Exact dimer ground states of a spin-(3/2, 3/2, ½, ½, ½) chain with two dimers and a lone spin per cell

Each cell n ∈ ℤ has spins aₙ, bₙ, cₙ, dₙ and fₙ of lengths 3/2, 3/2, ½, ½ and ½ (ħ = 1), in that order. With Tₙ = aₙ + bₙ and Uₙ = cₙ + dₙ,

H = D + λV, D = Σₙ [0.5 Tₙ² + Uₙ²], V = Σₙ [dₙ·Tₙ₊₁ + fₙ·Tₙ₊₁ − cₙ·Tₙ + 2 fₙ·Uₙ₊₁ + bₙ₊₁·Uₙ].

Singlets on these dimers have energy 0. Bracket the range −λ₋ ≤ λ ≤ λ₊ in which no state is lower.

Bounds are rounded outwards (lower ones down, upper ones up), sometimes with a tiny safety margin. Percentages come from the printed bounds.

If C is a spin, or a sum of spins, outside a dimer of total spin T, and has length at most ℓ, then −r T²/2 ≤ C·T ≤ ℓ T²/2, with r = 1 for ℓ = ½ and ℓ + 1 otherwise, the triplet being the worst case. H ≥ 0 as long as each dimer's term in D pays for its terms in λV.

For λ > 0, the terms of V, grouped by dimer, obey (dₙ₋₁ + fₙ₋₁)·Tₙ − cₙ·Tₙ ≥ −(2 + 1/2) Tₙ²/2 and (fₙ₋₁ + bₙ₊₁)·Uₙ + fₙ₋₁·Uₙ ≥ −(3 + 1) Uₙ²/2, so λ₊ ≥ 2/5. H is also the sum of the translates of

0.5 T₂² + 0.51 U₁² + 0.49 U₂² + λ[d₁·T₂ + f₁·T₂ − c₂·T₂ + 2 f₁·U₂ + b₂·U₁],

which on c₁…d₂ first turns negative at |λ| = 0.4900 for total spin ½, 0.5212 for 3/2, 0.7433 for 5/2 and 1.0588 for 7/2 (and no sooner for any other), so λ₊ ≥ 0.489.

Any state with ⟨λV⟩ < 0 wins once |λ| > ⟨D⟩/|⟨V⟩|. Trial states that gained little or nothing are left out. As a product state that repeats every two cells, couple a₁ with b₁ to a singlet, so that ⟨a₁·b₁⟩ = −15/4; couple d₁ + a₂ (spin 2) with b₂ to total spin ½, pointing up, so that ⟨d₁·b₂⟩ = −9/8, ⟨a₂·b₂⟩ = −27/8, ⟨dᶻ₁⟩ = 1/4, ⟨aᶻ₂⟩ = 3/4 and ⟨bᶻ₂⟩ = −1/2; couple c₂ with d₂ to a singlet, so that ⟨c₂·d₂⟩ = −3/4; likewise f₂ with c₃; point f₁ down. Per cell this has ⟨D⟩ = 15/16 and ⟨V⟩ = −25/16, so λ₊ ≤ 3/5. The best state of a finite run, with singlets and unpolarized lone spins elsewhere, gives λ₊ ≤ 0.5208 on f₁…b₃ (total spin 0). Matrix-product states of bond dimension χ give λ₊ ≤ 1.0940/2.1440 ≤ 0.5103 (χ = 32). The shares printed above for c₁…d₂ are rounded, so its optimized bound below is higher. Sharing each term among its copies in a cluster, equally or optimally, gives these lower bounds on λ₊:

best cluster tried of each length | equal shares | optimized | short of 0.5103 by | time
c₁…d₂ | 0.489 | 0.492 | 3.6% | 0.05 s
f₁…b₃ | 0.466 | 0.5028 | 1.5% | 0.6 s
f₁…c₃ | 0.448 | 0.5058 | 0.88% | 4 s

So 0.5058 ≤ λ₊ ≤ 0.5103. The lower bound comes from the row f₁…c₃, and the upper from the state with χ = 32, by separate certificates that are not printed.

For λ < 0, the terms of −V, grouped by dimer, obey cₙ·Tₙ − (dₙ₋₁ + fₙ₋₁)·Tₙ ≥ −(1 + 1) Tₙ²/2 and −(fₙ₋₁ + bₙ₊₁)·Uₙ − fₙ₋₁·Uₙ ≥ −(2 + 1/2) Uₙ²/2, so λ₋ ≥ 1/2. H is also the sum of the translates of

0.5 T₂² + (7/12) U₁² + (5/12) U₂² + λ[d₁·T₂ + f₁·T₂ − c₂·T₂ + 2 f₁·U₂ + b₂·U₁],

which on c₁…d₂ first turns negative at |λ| = 0.9108 for total spin ½, 0.7292 for 3/2, 0.8158 for 5/2 and 0.9603 for 7/2 (and no sooner for any other), so λ₋ ≥ 0.729.

As a product state that repeats every two cells, couple a₁ with b₁ to a singlet, so that ⟨a₁·b₁⟩ = −15/4; couple c₁ + b₂ (spin 2) with a₂ to total spin ½, pointing up, so that ⟨c₁·a₂⟩ = −9/8, ⟨a₂·b₂⟩ = −27/8, ⟨cᶻ₁⟩ = 1/4, ⟨bᶻ₂⟩ = 3/4 and ⟨aᶻ₂⟩ = −1/2; couple c₂ with d₂ to a singlet, so that ⟨c₂·d₂⟩ = −3/4; point d₁, f₁, f₂ up. Per cell this has ⟨D⟩ = 17/16 and ⟨V⟩ = 17/16, so λ₋ ≤ 1. Finite runs give λ₋ ≤ 0.9642 on c₁…d₂ (total spin 3/2) and 0.8975 on f₁…b₃ (2). Matrix-product states give λ₋ ≤ 1.8086/2.1417 ≤ 0.8445 (χ = 4), 1.7133/2.1339 ≤ 0.8029 (χ = 8) and 1.6695/2.0882 ≤ 0.7995 (χ = 16). Clusters give these lower bounds on λ₋:

best cluster tried of each length | equal shares | optimized | short of 0.7995 by | time
c₁…d₂ | 0.721 | 0.729 | 8.8% | 0.05 s
f₁…b₃ | 0.752 | 0.774 | 3.2% | 0.7 s
f₁…c₃ | 0.574 | 0.775 | 3.1% | 4 s

So 0.775 ≤ λ₋ ≤ 0.7995. The lower bound comes from the row f₁…c₃, and the upper from the state with χ = 16, by separate certificates that are not printed.